Tsirelson's bound for a Bell operator with 4 + 4 observables

Hermitian operators Aᵢ on one system and Bⱼ on another all square to 1. Let E₀ be the least mean of H over all such operators and all states. Does the bound for numbers ±1 still hold?
  (a) H = A₁(B₁ + 2B₂) + A₂(B₁ + 3B₂ + 2B₃ + B₄) + A₃(B₁ + B₂ − 2B₃ + B₄) + A₄(2B₂ − B₄)
  (b) H = A₁(B₁ + 2B₂) + A₂(2B₁ − 2B₂ − 2B₃ − 2B₄) + A₃(B₁ − B₂ + B₃ + B₄) + A₄(B₂ + B₄)
  (c) H = A₁(B₁ + B₂) + A₂(B₁ − B₂ + B₃ + B₄) + A₃(B₁ − B₂ + B₃ + B₄) + A₄(B₂ + B₄)
  (d) H = A₁(B₁ + B₂) + A₂(B₁ + B₂ − B₃ + B₄) + A₃(B₁ + B₂ − B₃ + B₄) + A₄(B₂ − B₄)

Bounds are rounded outwards (lower ones down, upper ones up). Percentages come from the rounded numbers as printed.

(a) Write H = Σ AᵢCᵢ. With numbers ±1, the best A's give −Σ|Cᵢ|, and B₁ = 1 loses nothing. The signs of the B's give Σ|Cᵢ| = 12 for ++++, 12 for +++−, 12 for ++−+, 10 for ++−−, 6 for +−++, 6 for +−+−, 10 for +−−+, 8 for +−−−. So classically H ≥ −12.

For operators, with braces for anticommutators,
  C₁² = 5 + 2{B₁, B₂}
  C₂² = 15 + 3{B₁, B₂} + 2{B₁, B₃} + {B₁, B₄} + 6{B₂, B₃} + 3{B₂, B₄} + 2{B₃, B₄}
  C₃² = 7 + {B₁, B₂} − 2{B₁, B₃} + {B₁, B₄} − 2{B₂, B₃} + {B₂, B₄} − 2{B₃, B₄}
  C₄² = 5 − 2{B₂, B₄}
Weights are chosen roughly in proportion to 1/√⟨Cᵢ²⟩ at a numerical minimum of ⟨H⟩. The anticommutators cancel or fit into squares: W = 4C₁² + 2C₂² + 3C₃² + 6C₄² = 101 + 17{B₁, B₂} − 2{B₁, B₃} + 5{B₁, B₄} + 6{B₂, B₃} − 3{B₂, B₄} − 2{B₃, B₄} = 147 − [(1/3)(−5B₁ + 3B₂ + 2B₃ + 3B₄)² + (2/9)(−6B₁ + 9B₂ − 4B₃)² + (2/3)B₁² + (1/9)B₃²] ≤ 147. As ⟨AᵢCᵢ⟩² ≤ ⟨Cᵢ²⟩, Cauchy–Schwarz gives ⟨H⟩² ≤ (1/4 + 1/2 + 1/3 + 1/6)·147 = 735/4, and E₀ ≥ −7√15/2 ≥ −13.5555.

In a singlet, spin components along unit vectors a and b have the mean product −a·b, so an Aᵢ along Cᵢ gives minus its length. With Pauli matrices Z and X, take B₁ = Z, B₂ = (4/5)Z + (3/5)X, B₃ = X, B₄ = (4/5)Z − (3/5)X. Then
  C₁ = (13/5)Z + (6/5)X, of length √205/5
  C₂ = (21/5)Z + (16/5)X, of length √697/5
  C₃ = (13/5)Z − 2X, of length √269/5
  C₄ = (4/5)Z + (9/5)X, of length √97/5
and ⟨H⟩ ≤ −13.3937, which breaks the classical bound.

Hence −13.5555 ≤ E₀ ≤ −13.3937, a gap of 12% of the trial state's violation of the classical bound (13.3937 − 12 = 1.3937).

(b) The signs of the B's give Σ|Cᵢ| = 11 for ++++, 3 for +++−, 5 for ++−+, 9 for ++−−, 5 for +−++, 9 for +−+−, 7 for +−−+, 11 for +−−−. So classically H ≥ −11.

For operators,
  C₁² = 5 + 2{B₁, B₂}
  C₂² = 16 − 4{B₁, B₂} − 4{B₁, B₃} − 4{B₁, B₄} + 4{B₂, B₃} + 4{B₂, B₄} + 4{B₃, B₄}
  C₃² = 4 − {B₁, B₂} + {B₁, B₃} + {B₁, B₄} − {B₂, B₃} − {B₂, B₄} + {B₃, B₄}
  C₄² = 2 + {B₂, B₄}
Then W = 4C₁² + C₂² + 4C₃² + 4C₄² = 60 + 4{B₂, B₄} + 8{B₃, B₄} = 84 − [4(B₂ − B₄)² + 8(B₃ − B₄)²] ≤ 84. So ⟨H⟩² ≤ (1/4 + 1 + 1/4 + 1/4)·84 = 147, and E₀ ≥ −7√3 ≥ −12.1244.

Take B₁ = Z, B₂ = −(5/13)Z − (12/13)X, B₃ = −X, B₄ = −X. Then
  C₁ = (3/13)Z − (24/13)X, of length 3√65/13
  C₂ = (36/13)Z + (76/13)X, of length 4√442/13
  C₃ = (18/13)Z − (14/13)X, of length 2√130/13
  C₄ = −(5/13)Z − (25/13)X, of length 5√26/13
and ⟨H⟩ ≤ −12.0446, which breaks the classical bound.

Hence −12.1244 ≤ E₀ ≤ −12.0446, a gap of 7.6% of the trial state's violation of the classical bound (12.0446 − 11 = 1.0446).

(c) The signs of the B's give Σ|Cᵢ| = 8 for ++++, 2 for +++−, 4 for ++−+, 6 for ++−−, 8 for +−++, 6 for +−+−, 4 for +−−+, 2 for +−−−. So classically H ≥ −8.

For operators,
  C₁² = 2 + {B₁, B₂}
  C₂² = 4 − {B₁, B₂} + {B₁, B₃} + {B₁, B₄} − {B₂, B₃} − {B₂, B₄} + {B₃, B₄}
  C₃² = 4 − {B₁, B₂} + {B₁, B₃} + {B₁, B₄} − {B₂, B₃} − {B₂, B₄} + {B₃, B₄}
  C₄² = 2 + {B₂, B₄}
Then W = 3C₁² + C₂² + C₃² + 3C₄² = 20 + {B₁, B₂} + 2{B₁, B₃} + 2{B₁, B₄} − 2{B₂, B₃} + {B₂, B₄} + 2{B₃, B₄} = 33 − [(−B₁ + B₂ + 2B₃ − B₄)² + 3(B₁ − B₄)²] ≤ 33. So ⟨H⟩² ≤ (1/3 + 1 + 1 + 1/3)·33 = 88, and E₀ ≥ −2√22 ≥ −9.3809.

Take B₁ = Z, B₂ = −(5/13)Z − (12/13)X, B₃ = (12/13)Z + (5/13)X, B₄ = Z. Then
  C₁ = (8/13)Z − (12/13)X, of length 4√13/13
  C₂ = (43/13)Z + (17/13)X, of length √2138/13
  C₃ = (43/13)Z + (17/13)X, of length √2138/13
  C₄ = (8/13)Z − (12/13)X, of length 4√13/13
and ⟨H⟩ ≤ −9.3324, which breaks the classical bound.

Hence −9.3809 ≤ E₀ ≤ −9.3324, a gap of 3.6% of the trial state's violation of the classical bound (9.3324 − 8 = 1.3324).

(d) The signs of the B's give Σ|Cᵢ| = 6 for ++++, 4 for +++−, 10 for ++−+, 8 for ++−−, 2 for +−++, 4 for +−+−, 6 for +−−+, 0 for +−−−. So classically H ≥ −10.

For operators,
  C₁² = 2 + {B₁, B₂}
  C₂² = 4 + {B₁, B₂} − {B₁, B₃} + {B₁, B₄} − {B₂, B₃} + {B₂, B₄} − {B₃, B₄}
  C₃² = 4 + {B₁, B₂} − {B₁, B₃} + {B₁, B₄} − {B₂, B₃} + {B₂, B₄} − {B₃, B₄}
  C₄² = 2 − {B₂, B₄}
Then W = 2C₁² + C₂² + C₃² + 4C₄² = 20 + 4{B₁, B₂} − 2{B₁, B₃} + 2{B₁, B₄} − 2{B₂, B₃} − 2{B₂, B₄} − 2{B₃, B₄} = 40 − [2(−B₁ + B₂ + B₃ + B₄)² + 2(−B₁ + B₂)² + 4(B₁ + B₃)²] ≤ 40. So ⟨H⟩² ≤ (1/2 + 1 + 1 + 1/4)·40 = 110, and E₀ ≥ −√110 ≥ −10.4881.

Take B₁ = Z, B₂ = (12/13)Z + (5/13)X, B₃ = −Z, B₄ = (12/13)Z − (5/13)X. Then
  C₁ = (25/13)Z + (5/13)X, of length 5√26/13
  C₂ = (50/13)Z, of length 50/13
  C₃ = (50/13)Z, of length 50/13
  C₄ = (10/13)X, of length 10/13
and ⟨H⟩ = −110/13 − 5√26/13 ≤ −10.4226, which breaks the classical bound.

Hence −10.4881 ≤ E₀ ≤ −10.4226, a gap of 15% of the trial state's violation of the classical bound (10.4226 − 10 = 0.4226).